Density-matrix bounds for H₂NN and OF⁺ at infinite separation

A is triplet isodiazene (H₂NN). The model geometry, chosen for the triplet, is Cs, with these bond lengths in Å: N1–N2 1.33; N1–H1, N1–H2 1.02. Angles: H1–N1–H2 111°, H1–N1–N2 114°. H_A is its Coulomb Hamiltonian in the natural orbitals of a ³A″ CASSCF(4,4)/cc-pVDZ solution (Cs labels), with 6 inner orbitals (5 a′, 1 a″) kept full. It is counted from the determinant with occupations |2110⟩, at −109.9868 hartree.
1 (a′): σ(N1–N2); N1 2p 44%, N2 2p 44%
2 (a′): π*(N1–N2); N2 2p 86%, N1 2p 11%
3 (a″): N2 2p
4 (a′): σ*(N1–N2); N2 2p 39%, N1 2p 32%

B is triplet OF⁺. The bond length is set to 1.21 Å. H_B is its Coulomb Hamiltonian in the natural orbitals of a ³A₂ CASSCF(8,6)/cc-pVDZ solution (C2v labels), with 4 inner orbitals (4 a₁) kept full. It is counted from the determinant with occupations |222110⟩, at −173.6695 hartree.
5 (b₁), 6 (b₂): π; F 2p 78%, O 2p 21%
7 (a₁): σ; F 2p 56%, O 2p 42%
8 (b₁), 9 (b₂): π*; O 2p 78%, F 2p 22%
10 (a₁): σ*; O 2p 45%, F 2p 35%

E is the lowest energy, in millihartree (mEh), of H = H_A + H_B with 12 electrons, in any spin and shared in any way between these fixed orbitals. This finite model is defined by its integrals in double precision, and its lower bounds say nothing about the continuum. Does a lower bound for the whole equal the sum of those for the parts?

Energy bounds are rounded outwards (lower ones down, upper ones up). The gaps and percentages that follow come from the printed numbers.

⟨H⟩ is linear in the one- and two-electron density matrices (the moments), so its minimum under conditions that every state obeys is a lower bound, here certified in interval arithmetic. The minimizing moments are called the optimum. With annihilators a, occupations n = a†a and their total N, ⟨Y†Y⟩ ≥ 0 for any linear combination Y of monomials aa (D), a†a† (Q) or a†a (G). For aaa (T1) or a†aa (T2), the three-electron terms cancel in ⟨Y†Y + YY†⟩ ≥ 0. T2′ is ⟨Y†Y + CC†⟩ ≥ 0, where C is of type a†aa and Y adds single annihilators to it.

With 4 electrons, A's lowest triplet has the leading weights |2110⟩ 0.988, |0112⟩ 0.0087, |1111⟩ 0.0028. With 8 electrons, B's lowest triplet has the leading weights |222110⟩ 0.947, |121211⟩ 0.014, |211121⟩ 0.014, |220112⟩ 0.012. H conserves N_A, the number of electrons on A, so each part can be bounded alone at each charge, by DQG from below and full CI from above.
N_A | charges | spins of the trial states | E_A in | E_B in | sum in
2 | H₂NN²⁺ + OF⁻ | 0, 0 | [1374.0, 1374.1] | [−129.0, −128.9] | [1245.0, 1245.2]
3 | H₂NN⁺ + OF | 1/2, 1/2 | [381.9, 382.9] | [−431.5, −427.0] | [−49.6, −44.1]
4 | H₂NN + OF⁺ | 1, 1 | [−23.052, −21.729] | [−112.102, −102.770] | [−135.154, −124.499]
5 | H₂NN⁻ + OF²⁺ | 1/2, 1/2 | [169.8, 171.0] | [877.4, 910.0] | [1047.2, 1081.0]
6 | H₂NN²⁻ + OF³⁺ | 0, 0 | [917.3, 917.4] | [2505.7, 2526.0] | [3423.0, 3443.4]
By the same method, the other splits lie above 4641. So −135.154 ≤ E ≤ −124.499, and this model's lowest split is H₂NN + OF⁺. T1 and T2′ on each part raise the lower bound to −126.111. The trial energy of H₂NN⁺ + OF is 80.399 mEh higher. This transfer energy is not the real species', since the orbitals were optimized for H₂NN + OF⁺, and favour those charges. The correlation energy, −E, is thus 124.499 mEh.

Now bound all 10 orbitals together, with spin-averaged moments and only ⟨X(N − 12)⟩ = 0 for X = 1 or a†a. The integer cuts are ⟨(N_A − j)(N_A − j − 1)⟩ ≥ 0 for whole j, which hold since no integer lies between j and j + 1. Gaps are to the numerically exact trial energy, −124.499. The last four columns are rounded, uncertified moments of each optimum.
conditions | E ≥ | gap over correlation energy | seconds | ⟨N_A⟩ | its variance | ⟨H_A⟩ | ⟨H_B⟩
DQ | −5627 | 4420% | 0.2 | 4.000 | −12.000 | −2433.7 | −3193.2
DQ, and variance ≥ 0 | −1199 | 863% | 0.2 | 3.973 | 0.000 | −323.7 | −874.7
DQG | −231.3 | 86% | 0.5 | 3.569 | 0.006 | 95.8 | −327.0
DQG+T1 | −222.8 | 79% | 1.1 | 3.585 | 0.004 | 94.7 | −317.4
DQG, plus T1 and T2′ on each part | −217.2 | 74% | 1.2 | 3.583 | 0.002 | 95.7 | −312.8
DQG+T1+T2′ | −216.7 | 74% | 5.4 | 3.583 | 0.002 | 96.0 | −312.6
DQG and integer cuts | −145.2 | 17% | 0.5 | 3.940 | 0.057 | −1.0 | −144.2
DQG+T1+T2′ and integer cuts | −126.110 | 1.3% | 6.5 | 4.000 | 0.000 | −21.7 | −104.4

DQ allows a negative variance, which G forbids with Y = N_A − 4.000. Variance ≥ 0 alone brings 82% of G's gain. DQG on the whole is 96.146 mEh (77% of the correlation energy) below DQG on the parts. Its occupations are 1.97, 0.40, 1.17, 0.02, 1.98, 1.98, 1.94, 1.23, 1.23, 0.06, against 1.98, 1.00, 1.00, 0.02, 1.97, 1.97, 1.94, 1.02, 1.02, 0.06 in Ψ, the product of the two trial states, each averaged over its spin. The optimum has a fractional charge with less variance than any state could have: ⟨(N_A − 3)(N_A − 4)⟩ = 0.006 − 0.569×0.431 = −0.239. The integer cuts close 81% of the DQG gap, where T1 and T2′ close 14%. The line through A's lower bounds at 3 and 4 electrons passes under those at every other charge, shown or not, so H_A ≥ 381.9 − 404.952(N_A − 3). At ⟨N_A⟩ − 3 = 0.5689 that asks for 151.5, and the optimum's 95.8 breaks it. The line through B's lower bounds at 8 and 9 electrons passes under those at every other charge, shown or not, so H_B ≥ −112.102 − 319.398(N_B − 8). At ⟨N_B⟩ − 8 = 0.4311 that asks for −249.8, and the optimum's −327.0 breaks it.

The DQG optimum violates T1 within one part, for example on orbitals 2 [A: π*(N1–N2)] and 3 [A: N2 2p]. For Y = a₃↓a₃↑a₂↑ (braces are anticommutators), {Y†, Y} = n₂↑n₃↑n₃↓ + (1−n₂↑)(1−n₃↑)(1−n₃↓) = 1 − n₂↑ − n₃↑ − n₃↓ + n₂↑n₃↑ + n₂↑n₃↓ + n₃↑n₃↓ has the rounded mean 0.000 in Ψ, but −0.059 in that optimum. Adding this inequality gives E ≥ −229.4, closing 1.8% of the gap.

The DQG optimum violates T2 across the two parts, for example on orbitals 2 [A: π*(N1–N2)] and 10 [B: σ*]. For Y = a†₁₀↓a₂↓a₂↑, {Y†, Y} = n₂↑n₂↓(1−n₁₀↓) + (1−n₂↑)(1−n₂↓)n₁₀↓ = n₁₀↓ + n₂↑n₂↓ − n₂↑n₁₀↓ − n₂↓n₁₀↓ has the rounded mean 0.000 in Ψ, but −0.025 in that optimum. Adding this inequality gives E ≥ −230.9, closing 0.4% of the gap.

With the integer cuts, the DQG optimum violates T1 across the two parts, for example on orbitals 2 [A: π*(N1–N2)] and 7 [B: σ]. For Y = a₇↑a₂↓a₂↑, {Y†, Y} = n₂↑n₂↓n₇↑ + (1−n₂↑)(1−n₂↓)(1−n₇↑) = 1 − n₂↑ − n₂↓ − n₇↑ + n₂↑n₂↓ + n₂↑n₇↑ + n₂↓n₇↑ has the rounded mean 0.000 in Ψ, but −0.028 in that optimum. Adding this inequality gives E ≥ −143.85, closing 6.5% of the gap.

With the integer cuts, the DQG optimum violates T2 across the two parts, for example on orbitals 2 [A: π*(N1–N2)] and 10 [B: σ*]. For Y = a†₁₀↓a₂↓a₂↑, {Y†, Y} = n₂↑n₂↓(1−n₁₀↓) + (1−n₂↑)(1−n₂↓)n₁₀↓ = n₁₀↓ + n₂↑n₂↓ − n₂↑n₁₀↓ − n₂↓n₁₀↓ has the rounded mean 0.000 in Ψ, but −0.034 in that optimum. Adding this inequality gives E ≥ −143.51, closing 8.2% of the gap. Some tries that closed less are left out.